Is the CCSD density matrix that of any state? Peroxynitrous acid (HOONO) with O1–O2 at 2.1 Å, (10e, 9o)

The model geometry is planar Cs, with these bond lengths in Å: O1–O2 1.42; N–O2 1.36; N–O3 1.17; O1–H 0.97. Angles: N–O2–O1 112°, O3–N–O2 116°, H–O1–O2 98°. Dihedrals: O3–N–O2–O1 0°, N–O2–O1–H 180°. From there O1–O2 is set to 2.1 Å, the pieces moving rigidly. H is the Coulomb Hamiltonian of 10 electrons in the 9 natural orbitals of a ¹A′ CASSCF/cc-pVDZ solution, with 11 inner orbitals (10 a′, 1 a″) kept full. This finite model is defined by its integrals in double precision, and its lower bounds say nothing about the continuum.

Orbitals (Cs labels; main atomic weights):
1 (a″): O2 2pπ
2 (a′): σ(O1–H); O1 2p 65%, H 1s 29%
3 (a′): σ(N–O3); O3 2p 53%, N 2p 38%
4 (a″): π(N–O3); O3 2p 60%, N 2p 36%
5 (a′): σ(O1–O2); O1 2p 49%, O2 2p 48%
6 (a′): σ*(O1–O2); O1 2p 50%, O2 2p 45%
7 (a″): π*(N–O3); N 2p 54%, O3 2p 38%
8 (a′): σ*(N–O3); N 2p 33%, O3 2p 31%, N 2s 16%
9 (a′): σ*(O1–H); H 1s 61%, O1 2p 23%

The determinant Φ with occupations |222220000⟩ lies at −279.2824 hartree. E is H's lowest singlet eigenvalue, in millihartree (mEh) from there, and −E will be called the correlation energy. Which positivity conditions do the CCSD moments break, and does that take the CCSD energy below E?

Energy bounds are rounded outwards (lower ones down, upper ones up), and the Hartree–Fock, MP2, CCSD and CCSD(T) energies towards E. The bounds' gaps, and the percentages that follow, come from the printed numbers.

⟨H⟩ is linear in the one- and two-electron density matrices (the moments), so its minimum under conditions that every state obeys is a lower bound, here certified in interval arithmetic. The minimizing moments are called the optimum. With annihilators a, occupations n = a†a and their total N, ⟨B†B⟩ ≥ 0 for any linear combination B of monomials aa (D), a†a† (Q) or a†a (G). For aaa (T1) or a†aa (T2), the three-electron terms cancel in ⟨B†B + BB†⟩ ≥ 0. The moments are spin-invariant, and obey the sum rules ⟨X(N − 10)⟩ = ⟨XS_z⟩ = 0 for X = 1 or a†a.

Full CI (2,688 ¹A′ functions) gives a state Ψ with the leading weights |222220000⟩ 0.722, |222202000⟩ 0.213, |222020200⟩ 0.023, |221120110⟩ 0.0092, |202220002⟩ 0.0072, |222002200⟩ 0.0070. Ψ proves E ≤ −264.719 and is numerically exact, so a lower bound's gap to that is its own slack. MP2, CCSD (iterated from the CISD amplitudes) and CCSD(T) are floating-point values for the same H, on the restricted Hartree–Fock solution that Φ relaxes to. Its HOMO–LUMO gap is 0.42 hartree. In mEh from Φ, it lies at −1.391, MP2 at −192.693, CCSD at −262.284 and CCSD(T) at −264.170.

The CCSD moments are symmetrized matrix elements between its left (Λ) and right states. They obey the sum rules and give its energy, but since the two states differ, squares need not be positive. Like the optima, they are uncertified. In this selection, n with no arrow counts both spins, and S is an orbital's spin.
rounded mean of | Ψ | CCSD | DQG+T1+T2 | DQG
n₁ | 1.997 | 1.998 | 1.996 | 1.966
n₂ | 1.976 | 1.977 | 1.976 | 1.972
n₃ | 1.975 | 1.977 | 1.975 | 1.972
n₄ | 1.923 | 1.926 | 1.923 | 1.914
n₅ | 1.542 | 1.544 | 1.542 | 1.554
n₆ | 0.460 | 0.457 | 0.460 | 0.473
n₇ | 0.079 | 0.076 | 0.080 | 0.095
n₈ | 0.024 | 0.023 | 0.025 | 0.027
n₉ | 0.024 | 0.023 | 0.024 | 0.027
a†₆↑a†₆↓a₅↓a₅↑ | −0.417 | −0.417 | −0.416 | −0.406
a†₇↑a†₇↓a₄↓a₄↑ | −0.172 | −0.171 | −0.172 | −0.176
a†₉↑a†₉↓a₂↓a₂↑ | −0.100 | −0.100 | −0.100 | −0.105
S₄·S₇ | −0.009 | −0.008 | −0.008 | −0.008
S₃·S₈ | −0.008 | −0.008 | −0.008 | −0.008

An eigenvalue is the least value of a condition's mean square over B with coefficients of norm 1. For the CCSD moments:
condition | eigenvalue | its operator B
D | −0.00023 | 0.68 a₉↓a₉↑ − 0.52 a₆↓a₆↑ − 0.28 a₅↓a₅↑ − 0.26 a₈↓a₆↑ + 0.26 a₈↑a₆↓ + …
Q | −0.00028 | 0.66 a†₅↑a†₅↓ − 0.37 a†₃↑a†₅↓ + 0.37 a†₃↓a†₅↑ + 0.36 a†₆↑a†₆↓ − 0.28 a†₂↑a†₂↓ + …
G | −0.0010 | 0.48 a†₂↑a₉↑ + 0.48 a†₂↓a₉↓ − 0.37 a†₅↑a₆↑ − 0.37 a†₅↓a₆↓ + 0.22 a†₄↑a₇↑ + …
T1 | −0.00020 | 0.69 a₆↓a₆↑a₁↑ + 0.37 a₅↓a₅↑a₁↑ − 0.37 a₇↓a₇↑a₁↑ − 0.21 a₇↑a₆↓a₅↑ − 0.20 a₈↑a₆↓a₁↑ + …
T2 | −0.0060 | 0.55 a†₅↓a₆↓a₆↑ − 0.47 n₆↓a₅↑ − 0.47 n₆↑a₅↑ + 0.38 n₅↓a₅↑ − 0.13 n₇↓a₅↑ + …

CCSD violates D, for example on orbitals 2 [σ(O1–H)], 5 [σ(O1–O2)], 6 [σ*(O1–O2)] and 9 [σ*(O1–H)]. Take B₁ = a₅↓a₂↑, B₂ = a₅↑a₂↓ and B₃ = a₉↓a₆↑.
rounded mean of | Ψ | CCSD
B₁†B₁ = n₂↑n₅↓ | 0.762847 | 0.761359
B₂†B₂ = n₂↓n₅↑ | 0.762847 | 0.761359
B₃†B₃ = n₆↑n₉↓ | 0.003916 | 0.001197
B₁†B₂ = a†₂↑a†₅↓a₅↑a₂↓ | −0.001099 | −0.001150
B₁†B₃ = a†₂↑a†₅↓a₉↓a₆↑ | −0.018846 | −0.019745
B₂†B₃ = a†₂↓a†₅↑a₉↓a₆↑ | 0.024775 | 0.023291
For B = B₁ − B₂ + 35B₃, the last column gives ⟨B†B⟩ = 0.761359 + 0.761359 + 1225×0.001197 + 2×0.001150 − 70×0.019745 − 70×0.023291 = −0.021177, against 3.271522 in Ψ.

CCSD violates Q, for example on orbitals 3 [σ(N–O3)], 5 [σ(O1–O2)] and 6 [σ*(O1–O2)]. Take B₁ = a†₆↑a†₆↓, B₂ = a†₅↑a†₅↓ and B₃ = a†₃↑a†₅↓.
rounded mean of | Ψ | CCSD
B₁†B₁ = (1−n₆↑)(1−n₆↓) = 1 − n₆↑ − n₆↓ + n₆↑n₆↓ | 0.76786 | 0.76941
B₂†B₂ = (1−n₅↑)(1−n₅↓) = 1 − n₅↑ − n₅↓ + n₅↑n₅↓ | 0.22690 | 0.22631
B₃†B₃ = (1−n₃↑)(1−n₅↓) = 1 − n₃↑ − n₅↓ + n₃↑n₅↓ | 0.00293 | 0.00010
B₁†B₂ = a₆↓a₆↑a†₅↑a†₅↓ = a†₅↑a†₅↓a₆↓a₆↑ | −0.41706 | −0.41729
B₁†B₃ = a₆↓a₆↑a†₃↑a†₅↓ = a†₃↑a†₅↓a₆↓a₆↑ | 0.00180 | 0.00378
B₂†B₃ = −(1 − n₅↓)a†₃↑a₅↑ | −0.00070 | −0.00190
For B = 5B₁ + 9B₂ − 7B₃, the last column gives ⟨B†B⟩ = 25×0.76941 + 81×0.22631 + 49×0.00010 − 90×0.41729 − 70×0.00378 + 126×0.00190 = −0.01004, against 0.14577 in Ψ.

CCSD violates G, for example on orbitals 4 [π(N–O3)], 5 [σ(O1–O2)], 6 [σ*(O1–O2)], 7 [π*(N–O3)] and 8 [σ*(N–O3)]. Take B₁ = a†₇↓a₅↓, B₂ = a†₄↑a₈↑ and B₃ = a†₄↑a₆↑.
rounded mean of | Ψ | CCSD
B₁†B₁ = n₅↓(1−n₇↓) = n₅↓ − n₅↓n₇↓ | 0.74053 | 0.73398
B₂†B₂ = (1−n₄↑)n₈↑ = n₈↑ − n₄↑n₈↑ | 0.00315 | 0.00250
B₃†B₃ = (1−n₄↑)n₆↑ = n₆↑ − n₄↑n₆↑ | 0.00899 | 0.00006
B₁†B₂ = a†₅↓a₇↓a†₄↑a₈↑ = −a†₄↑a†₅↓a₈↑a₇↓ | −0.00123 | −0.00131
B₁†B₃ = a†₅↓a₇↓a†₄↑a₆↑ = a†₄↑a†₅↓a₇↓a₆↑ | −0.00636 | −0.00731
B₂†B₃ = (1 − n₄↑)a†₈↑a₆↑ | −0.00031 | −0.00030
For B = B₁ + 8B₂ + 66B₃, the last column gives ⟨B†B⟩ = 0.73398 + 64×0.00250 + 4356×0.00006 − 16×0.00131 − 132×0.00731 − 1056×0.00030 = −0.14734, against 38.91601 in Ψ.

CCSD violates T1, for example on orbitals 1 [O2 2pπ], 6 [σ*(O1–O2)], 7 [π*(N–O3)] and 8 [σ*(N–O3)]. Take B₁ = a₈↑a₇↑a₁↑ and B₂ = a₇↑a₆↑a₁↑ (braces are anticommutators).
rounded mean of | Ψ | CCSD
{B₁†, B₁} = n₁↑n₇↑n₈↑ + (1−n₁↑)(1−n₇↑)(1−n₈↑) = 1 − n₁↑ − n₇↑ − n₈↑ + n₁↑n₇↑ + n₁↑n₈↑ + n₇↑n₈↑ | 0.002808 | 0.002134
{B₂†, B₂} = n₁↑n₆↑n₇↑ + (1−n₁↑)(1−n₆↑)(1−n₇↑) | 0.008900 | −0.000011
{B₁†, B₂} = −[n₁↑n₇↑ − (1−n₁↑)(1−n₇↑)]a†₈↑a₆↑ = (1 − n₁↑ − n₇↑)a†₈↑a₆↑ | 0.000268 | 0.000253
The last column's −0.000011 for B₂ is already impossible, and the cross term makes it worse. For B = B₁ − 5B₂, ⟨B†B + BB†⟩ = 0.002134 − 25×0.000011 − 10×0.000253 = −0.000671, against 0.222628 in Ψ.

CCSD violates T2, for example on orbitals 4 [π(N–O3)], 5 [σ(O1–O2)] and 6 [σ*(O1–O2)]. Take B₁ = a†₅↓a₆↓a₆↑, B₂ = n₄↑a₅↑, B₃ = n₆↑a₅↑ and B₄ = n₆↓a₅↑, with {B₁†, B₂} = 0.
rounded mean of | Ψ | CCSD
{B₁†, B₁} = (1−n₅↓)n₆↑n₆↓ + n₅↓(1−n₆↑)(1−n₆↓) = n₅↓ − n₅↓n₆↑ − n₅↓n₆↓ + n₆↑n₆↓ | 0.9947 | 0.9956
{B₂†, B₂} = n₄↑n₅↑ + n₄↑(1−n₅↑) | 0.9617 | 0.9629
{B₃†, B₃} = n₅↑n₆↑ + (1−n₅↑)n₆↑ | 0.2298 | 0.2286
{B₄†, B₄} = n₅↑n₆↓ + (1−n₅↑)n₆↓ | 0.2298 | 0.2286
{B₁†, B₃} = a†₆↑a₆↑a₅↑a†₆↑a†₆↓a₅↓ = −a†₆↑a†₆↓a₅↓a₅↑ | 0.4171 | 0.4173
{B₁†, B₄} = a†₆↓a₆↓a₅↑a†₆↑a†₆↓a₅↓ = −a†₆↑a†₆↓a₅↓a₅↑ | 0.4171 | 0.4173
{B₂†, B₃} = n₄↑n₅↑n₆↑ + n₄↑(1−n₅↑)n₆↑ = n₄↑n₆↑ | 0.2208 | 0.2285
{B₂†, B₄} = n₄↑n₅↑n₆↓ + n₄↑(1−n₅↑)n₆↓ = n₄↑n₆↓ | 0.2207 | 0.2284
{B₃†, B₄} = n₅↑n₆↑n₆↓ + (1−n₅↑)n₆↑n₆↓ = n₆↑n₆↓ | 0.2274 | 0.2265
For B = 5B₁ + 3B₂ − 6B₃ − 6B₄, the last column gives ⟨B†B + BB†⟩ = 25×0.9956 + 9×0.9629 + 36×0.2286 + 36×0.2286 − 60×0.4173 − 60×0.4173 − 36×0.2285 − 36×0.2284 + 72×0.2265 = −0.2011, against 0.4952 in Ψ.

The lower bounds L are:
conditions | L | gap over −E | seconds
DQ | −2171.251 | 720% | 1.5
DQG | −278.154 | 5.1% | 2.0
DQG+T1 | −270.313 | 2.1% | 3.5
DQG+T1+T2 | −265.260 | 0.20% | 35
Each comes with an identity ⟨H⟩ − L = a sum of squares, which holds for any moments that obey the sum rules. Split by condition, the certificates found give, in mEh:
certificate | moments | D | Q | G | T1 | T2 | rounding | ⟨H⟩ − L
DQ | Ψ | 284.460 | 1622.071 | – | – | – | 0.001 | 1906.532
DQ | CCSD | 284.739 | 1624.228 | – | – | – | 0.000 | 1908.967
DQG | Ψ | 0.802 | 2.509 | 10.123 | – | – | 0.001 | 13.435
DQG | CCSD | 0.823 | 2.443 | 12.603 | – | – | 0.001 | 15.870
DQG+T1 | Ψ | 0.072 | 0.685 | 3.131 | 1.705 | – | 0.001 | 5.594
DQG+T1 | CCSD | −0.023 | 0.536 | 5.713 | 1.803 | – | 0.000 | 8.029
DQG+T1+T2 | Ψ | 0.000 | 0.009 | 0.158 | 0.002 | 0.370 | 0.002 | 0.541
DQG+T1+T2 | CCSD | 0.000 | 0.029 | 0.789 | 0.016 | 2.142 | 0.000 | 2.976

CCSD is at least 2.435 mEh above E (about 0.92% of −E), although no state has its moments. CCSD(T) is at least 0.549 mEh above E (about 0.21% of −E). MP2 is at least 72.026 mEh above E (about 27% of −E).